Ground state of 24 particles with the Yukawa repulsion exp(−2r)/r on a prolate spheroid

24 identical classical particles lie on the spheroid ρ² + (z/1.5)² = 1 (ρ is the distance from the z axis). Each of the 276 pairs adds v = exp(−2r)/r, with r the straight-line distance. Enclose the lowest energy E₀ over all configurations.

Bounds are rounded outwards (lower ones down, upper ones up). Gaps come from the printed bounds.

The tangent in r² at r = 2.17 gives v ≥ 0.022047 − 0.0034064r² (rounded outwards). All points lie in a ball of squared radius 2.25, so Σ_pairs r² ≤ 1296, and E₀ ≥ 1.6. A regular 24-gon at ρ = 1 has the distances 0.261, 0.518, 0.765, 1, 1.218, 1.414, 1.587, 1.732, 1.848, 1.932, 1.983, 2. Unrounded, they give v = 2.273, 0.6861, 0.2827, 0.1353, 0.07194, 0.04179, 0.02638, 0.01807, 0.01344, 0.01087, 0.009558, 0.009158, so E₀ ≤ 85.8.

The best of 600 numerical descents (point group D3h), with its particles grouped by place on the meridian, and with distances and energies from the unrounded positions:
particles | ρ | z | azimuths φ (°) | nearest r | Σv within
3 | 0.462 | 1.33 | 85 205 325 | 0.8 | 0.7560
3 | 0.837 | 0.822 | 25 145 265 | 0.886 | 0.1141
3 | 0.913 | 0.612 | 85 205 325 | 0.843 | 0.0803
6 | 1 | 0 | 0 50 120 170 240 290 | 0.843 | 1.0494
3 | 0.913 | −0.612 | 85 205 325 | 0.843 | 0.0803
3 | 0.837 | −0.822 | 25 145 265 | 0.886 | 0.1141
3 | 0.462 | −1.33 | 85 205 325 | 0.8 | 0.7560
Pairs between rows add 13.9739. The total, verified and rounded up, gives E₀ ≤ 16.925.

Let K(x, x′) = Σ_m K_m(s, s′) cos m(φ − φ′), s being the place on the meridian. If each K_m is a positive semidefinite form in a few functions of s, then Σ_ij K, with i = j included, is a sum of squares. Subtracting it and sharing the one-body terms among the pairs gives E₀ ≥ 276 min [v − 2K(x, x′) + W(x) + W(x′)] with W = −K(x, x)/23. With functions adapted to the trial configuration above, a semidefinite program picks K at sampled positions, and the minimum is then bounded rigorously on small cells that cover all positions. Its dual, the relaxed optimum, is a pair distribution that no configuration need have. The table gives its (uncertified) particle count and mean z in zones cut midway between the rows above. Gaps are relative to 24a|v′(a)| = 14.2, with a = 0.843 the median nearest distance.
functions for m = 0, 1, … | relaxed optimum | lower bound | gap | seconds
5 3 2 | 3.62 at 1.31, 1.08 at 0.93, 5.99 at 0.41, 2.78 at −0.01, 5.85 at −0.42, 0.94 at −0.92, 3.74 at −1.3 | 11.46 | 38% | 6.6
7 5 3 2 | 4.06 at 1.23, 0.92 at 0.95, 5.78 at 0.44, 2.65 at −0.02, 5.6 at −0.45, 0.82 at −0.96, 4.17 at −1.22 | 14.59 | 16% | 7.2
9 7 6 5 3 2 | 2.83 at 1.29, 3.08 at 0.92, 3.37 at 0.49, 5.48 at ≈0, 3.33 at −0.49, 3.03 at −0.92, 2.88 at −1.28 | 16.669 | 1.8% | 8.8
13 10 9 8 7 6 4 3 1 | 2.65 at 1.31, 3.01 at 0.95, 3.65 at 0.52, 5.08 at 0.02, 3.92 at −0.5, 2.85 at −0.94, 2.84 at −1.29 | 16.821 | 0.73% | 13
13 12 12 11 9 8 7 5 4 3 1 | 2.84 at 1.3, 3.23 at 0.91, 3.34 at 0.49, 5.22 at ≈0, 3.34 at −0.5, 3.23 at −0.91, 2.8 at −1.3 | 16.832 | 0.65% | 23

A harmonic costs nothing on a thin ring where its own sum vanishes. On the trial's largest row, the unrounded angles give Σ_ij cos m(φ − φ′) = 0, 0, 2.3, 0, 0, 27.39, 0, 0, 17.32, 0 for m = 1 to 10. Of the best kernel's gap of 0.093 (with shares from unrounded values), 16% is the trial's Σ_ij K, led by m = 3 (8%) and m = 9 (4%). Passing from sampled positions to whole cells loses 36%, and the rest is pairs above the minimum.

The number n of particles with |z| < 1.5 cos(7π/16) ≈ 0.293 is 6 in the trial and 5.05 in the best kernel's relaxed optimum. Adding up the table's zones by their means would give 5.22, but the cut runs through a zone. Once n is fixed, pairs with two, one or no particles there can have separate minima. For n = 6 a new kernel gives 15 × 0.061042 + 108 × 0.060994 + 153 × 0.060982 ≥ 16.833. One more kernel is made for n = 0 to 5 together and one for n = 7 to 24 together (43 s in all), and each n takes the best bound from any kernel, the earlier ones included:
n | E, at least
0 to 4 | 16.832
5 to 7 | 16.833
8 | 16.834
9 | 16.835
10 | 16.836
11 | 16.837
12 | 16.838
13 | 16.839
14 | 16.840
15 | 16.841
16 | 16.842
17 | 16.843
18 | 16.844
19 | 16.845
20 | 16.846
21 | 16.848
22 | 16.849
23 | 16.850
24 | 16.852
No value of n is ruled out. In all, 16.832 ≤ E₀ ≤ 16.925, a gap of 0.65% against the tangent's 108%.